A wire network of nine cells at flux 1/8 per square

· 1 2 3
1 1 · ·
4 5 6 ·
7 8 9 ·

Equal digits mark the unit squares of one cell, and thin wires follow the cells' outlines. With f = 1/8 flux quanta per square, bound the lowest eigenvalue λ of (−i d/ds − a)², where a is the vector potential along a wire and junctions are Kirchhoff. In a superconductor, λ sets the Little–Parks shift of Tc.

Bounds are rounded outwards (lower ones down, upper ones up). Percentages come from the printed bounds.

From the picture's lower left corner, the junctions are at A(2, 4), B(3, 4), C(2, 3), D(3, 3), E(0, 2), F(1, 2), G(2, 2), H(0, 1), I(1, 1), J(2, 1), K(3, 1), L(1, 0), M(2, 0). A ring of length P whose flux is δ from an integer costs at least (2πδ/P)². Share out each wire's kinetic energy among rings:

cells enclosed | wires | P | flux | level | share | share×level ≥
3 | BD BD′ | 4 | 1/8 | π²/256 | 1/2 | 0.0192
1, 2 | AB AE BD CD CG EF FG | 10 | 1/2 | π²/100 | 1/2 | 0.0493
2, 3 | AB AC BD′ CD | 6 | 1/4 | π²/144 | 1/2 | 0.0342
4, 7 | EF EH FI HL IL | 6 | 1/4 | π²/144 | 1/2 | 0.0342
6, 9 | GJ GK JM KM | 6 | 1/4 | π²/144 | 1/2 | 0.0342
1, 4, 5 | AC AE CG EH GJ HI IJ | 10 | 5/8 | 9π²/1600 | 1/2 | 0.0277
5, 6, 8 | FG FI GK IL JK JM LM | 8 | 3/8 | 9π²/1024 | 1/2 | 0.0433
7, 8, 9 | HI HL IJ JK KM LM | 8 | 3/8 | 9π²/1024 | 1/2 | 0.0433

No wire's shares may exceed 1 in all, and each wire collects share×level from every ring through it. The phase θ is for later.

wire | cells beside it | ℓ | θ = 2πf∫x dy | share used | cost per probability
AB | 2 | 1 | 0 | 1 | 0.0493 + 0.0342 = 0.0835
AC | 1, 2 | 1 | −π/2 | 1 | 0.0342 + 0.0277 = 0.0619
AE | 1 | 4 | −π/4 | 1 | 0.0493 + 0.0277 = 0.0770
BD | 2, 3 | 1 | −3π/4 | 1 | 0.0192 + 0.0493 = 0.0685
BD′ | 3 | 3 | −π | 1 | 0.0192 + 0.0342 = 0.0534
CD | 2 | 1 | 0 | 1 | 0.0493 + 0.0342 = 0.0835
CG | 1 | 1 | −π/2 | 1 | 0.0493 + 0.0277 = 0.0770
EF | 1, 4 | 1 | 0 | 1 | 0.0493 + 0.0342 = 0.0835
EH | 4 | 1 | 0 | 1 | 0.0342 + 0.0277 = 0.0619
FG | 1, 5 | 1 | 0 | 1 | 0.0493 + 0.0433 = 0.0926
FI | 4, 5 | 1 | −π/4 | 1 | 0.0342 + 0.0433 = 0.0775
GJ | 5, 6 | 1 | −π/2 | 1 | 0.0342 + 0.0277 = 0.0619
GK | 6 | 2 | −3π/4 | 1 | 0.0342 + 0.0433 = 0.0775
HI | 4, 7 | 1 | 0 | 1 | 0.0277 + 0.0433 = 0.0710
HL | 7 | 2 | 0 | 1 | 0.0342 + 0.0433 = 0.0775
IJ | 5, 8 | 1 | 0 | 1 | 0.0277 + 0.0433 = 0.0710
IL | 7, 8 | 1 | −π/4 | 1 | 0.0342 + 0.0433 = 0.0775
JK | 6, 9 | 1 | 0 | 1 | 0.0433 + 0.0433 = 0.0866
JM | 8, 9 | 1 | −π/2 | 1 | 0.0342 + 0.0433 = 0.0775
KM | 9 | 2 | −3π/4 | 1 | 0.0342 + 0.0433 = 0.0775
LM | 8 | 1 | 0 | 1 | 0.0433 + 0.0433 = 0.0866

The cheapest wire bounds the whole, so λ ≥ 0.0534, set by BD′. From above, London's trial state has constant modulus. If its phase winds (1, 0, 0, 0, 0, 0, 0, 0, 0) times around the cells, its loop currents 2πj obey Kirchhoff's equations, with lengths as resistances and winding − flux as the source:

8j₁ − j₂ − j₄ − j₅ = 1 − 3/8
−j₁ + 4j₂ − j₃ = −1/8
−j₂ + 4j₃ = −1/8
−j₁ + 4j₄ − j₅ − j₇ = −1/8
−j₁ − j₄ + 4j₅ − j₆ − j₈ = −1/8
−j₅ + 4j₆ − j₉ = −1/8
−j₄ + 4j₇ − j₈ = −1/8
−j₅ − j₇ + 4j₈ − j₉ = −1/8
−j₆ − j₈ + 4j₉ = −1/8

Thus j ≈ (0.0610, −0.0254, −0.0376, −0.0478, −0.0639, −0.0640, −0.0631, −0.0798, −0.0672), and Σj×(right side) ≈ 0.09423. Times 4π², over the total length 29, this gives λ ≤ 0.1283. The windings (0, 0, 0, 0, 0, 0, 0, 0, 0) give the next-lowest value, 0.1587.

Solving on each wire gives an exact count. The levels below k² number Σ⌊kℓ/π⌋ plus the negative pivots of the Hermitian matrix with diagonal Σ cot kℓ and off-diagonals −Σexp(iθ)/sin kℓ.

Here every kℓ is below π, so only the pivots count.

k | pivots, A to M | count
0.3264 | 6.18, 5.01, 6.79, 0.977, 5.27, 7.02, 4.06, 4.77, 7.45, 7.98, 2.77, 4.02, 0.0053 | 0
0.3265 | 6.18, 5.00, 6.79, 0.976, 5.27, 7.01, 4.05, 4.77, 7.45, 7.98, 2.76, 4.02, −0.0086 | 1

The count gives 0.106536 ≤ λ ≤ 0.106603. The rings reach 50% of that upper bound, and London's exceeds it by 20%.

The three methods at this and other fields:

flux f | rings' bound, best shares | λ | London's bound | windings
1/20 | 0.0137 | 0.0250 to 0.0251 | 0.0254 | (0, 0, 0, 0, 0, 0, 0, 0, 0)
1/10 | 0.0417 | 0.0880 to 0.0881 | 0.102 | (0, 0, 0, 0, 0, 0, 0, 0, 0)
1/8 | 0.0562 | 0.106536 to 0.106603 | 0.129 | (1, 0, 0, 0, 0, 0, 0, 0, 0)
1/5 | 0.0747 | 0.158 to 0.159 | 0.240 | (1, 0, 0, 0, 0, 0, 0, 0, 0)
3/10 | 0.0882 | 0.216 to 0.217 | 0.394 | (1, 0, 0, 0, 1, 0, 0, 0, 0)
2/5 | 0.0631 | 0.243 to 0.244 | 0.522 | (1, 1, 0, 0, 1, 0, 1, 0, 1)
1/2 | 0.137 | 0.261 to 0.262 | 0.490 | (2, 0, 1, 0, 1, 0, 1, 0, 1)